Quenched free energy of a disordered gas of trimers on a chain

Rods cover three consecutive sites of an infinite chain without overlapping. A step adds a site, with weight u if a rod starts there or v if it is empty. Steps are independently of type A with (u, v) = (1, 4) or B with (u, v) = (4, 1), with probabilities 2/3 and 1/3. Bound γ = lim ⟨ln Z⟩/N = −βf per step.

Bounds are rounded outwards (lower ones down, upper ones up), as are the least and greatest ratios below. Gaps come from the printed numbers.

The state is how many further sites are already covered, 0, 1 or 2. From the old state (row) to the new (column), the transfer matrices are A = [4 0 1; 1 0 0; 0 1 0] and B = [1 0 4; 1 0 0; 0 1 0].

By Jensen, averaging Z itself bounds γ from above: (2/3)A + (1/3)B = [3 0 2; 1 0 0; 0 1 0] has the characteristic polynomial λ³ − 3λ² − 2 and top eigenvalue 3.1958, so γ ≤ 1.1619. Multiplying each type's matrix by some c > 0 only adds ⟨ln c⟩ to γ, but can improve this annealed bound (Morita). Annealing shifts the types' frequencies to 0.834 and 0.166, and c = (3, 7) counters that. It gives [31 0 34; 13 0 0; 0 13 0]/3, with eigenvalue 11.8491, and subtracting (2/3) ln 3 + (1/3) ln 7 leaves γ ≤ 1.0913. Such weights on runs of 2, 3 and 4 steps give 1.0885, 1.08768 and 1.087386. From below, ln Z is convex in the entries' logarithms, so each entry may be replaced by its geometric mean: [2.51984 0 1.58740; 1 0 0; 0 1 0] has eigenvalue 2.73245, and γ ≥ 1.0051.

End the product of matrices with the column e = (4, 1, 1), which doesn't change γ. A step M after the k steps W multiplies Z by a weighted mean of the ratios of WMe's components to We's, whatever came earlier. So the mean logarithms of the least and greatest ratio bound γ.
k = 0: Ae = (17, 4, 1): 1 to 17/4; Be = (8, 4, 1): 1 to 4. So ln 1 ≤ γ ≤ (2/3) ln(17/4) + (1/3) ln 4, or 0.000 ≤ γ ≤ 1.427.
k = 1: AAe = (69, 17, 4): 4 to 17/4; ABe = (33, 8, 4): 33/17 to 4; BAe = (21, 17, 4): 21/8 to 17/4; BBe = (12, 8, 4): 3/2 to 4. So (4/9) ln 4 + (2/9) ln(33/17) + (2/9) ln(21/8) + (1/9) ln(3/2) ≤ γ ≤ (2/3) ln(17/4) + (1/3) ln 4, or 1.023 ≤ γ ≤ 1.427.
k = 2: AAAe = (280, 69, 17): 280/69 to 17/4; AABe = (136, 33, 8): 33/17 to 2; ABAe = (88, 21, 17): 21/8 to 17/4; ABBe = (52, 12, 8): 3/2 to 2; BAAe = (85, 69, 17): 85/21 to 17/4; BABe = (49, 33, 8): 33/17 to 7/3; BBAe = (37, 21, 17): 21/8 to 17/4; BBBe = (28, 12, 8): 3/2 to 7/3. So 1.029 ≤ γ ≤ 1.213.
k = 3: AAAAe = (1137, 280, 69): 280/69 to 4.061; AAABe = (552, 136, 33): 33/17 to 69/35; AABAe = (369, 88, 21): 21/8 to 369/136; AABBe = (216, 52, 12): 3/2 to 27/17; ABAAe = (357, 85, 69): 85/21 to 69/17; ABABe = (204, 49, 33): 33/17 to 7/3; ABBAe = (165, 37, 21): 21/8 to 165/52; ABBBe = (120, 28, 12): 3/2 to 7/3; BAAAe = (348, 280, 69): 280/69 to 348/85; BAABe = (168, 136, 33): 33/17 to 168/85; BABAe = (156, 88, 21): 21/8 to 156/49; BABBe = (84, 52, 12): 3/2 to 12/7; BBAAe = (153, 85, 69): 85/21 to 153/37; BBABe = (81, 49, 33): 33/17 to 7/3; BBBAe = (105, 37, 21): 21/8 to 15/4; BBBBe = (60, 28, 12): 3/2 to 7/3. The unrounded ratios give 1.029 ≤ γ ≤ 1.101.

Gaps are relative to the plain annealed bound's excess over the last row's midpoint, 0.0746.
k | sequences | γ ≥ | γ ≤ | gap | time
3 | 16 | 1.029 | 1.101 | 97% | <0.01 s
4 | 32 | 1.070 | 1.101 | 42% | <0.01 s
5 | 64 | 1.084 | 1.098 | 19% | <0.01 s
6 | 128 | 1.0845 | 1.0894 | 6.6% | <0.01 s
7 | 256 | 1.0856 | 1.0880 | 3.2% | <0.01 s
8 | 512 | 1.08704 | 1.08791 | 1.2% | <0.01 s
10 | 2,048 | 1.08722 | 1.08738 | 0.21% | 0.01 s
12 | 8,192 | 1.087325 | 1.087352 | 0.036% | 0.05 s
14 | 32,768 | 1.0873301 | 1.0873347 | 0.0062% | 0.2 s
16 | 131,072 | 1.08733291 | 1.08733367 | 0.0010% | 0.8 s

The periodic chain ABA = [17 16 4; 4 4 1; 4 0 1] grows at 1.0241 per step, below γ. Long pure stretches, with eigenvalues 4.0606 and 2, give 1.1653, above γ.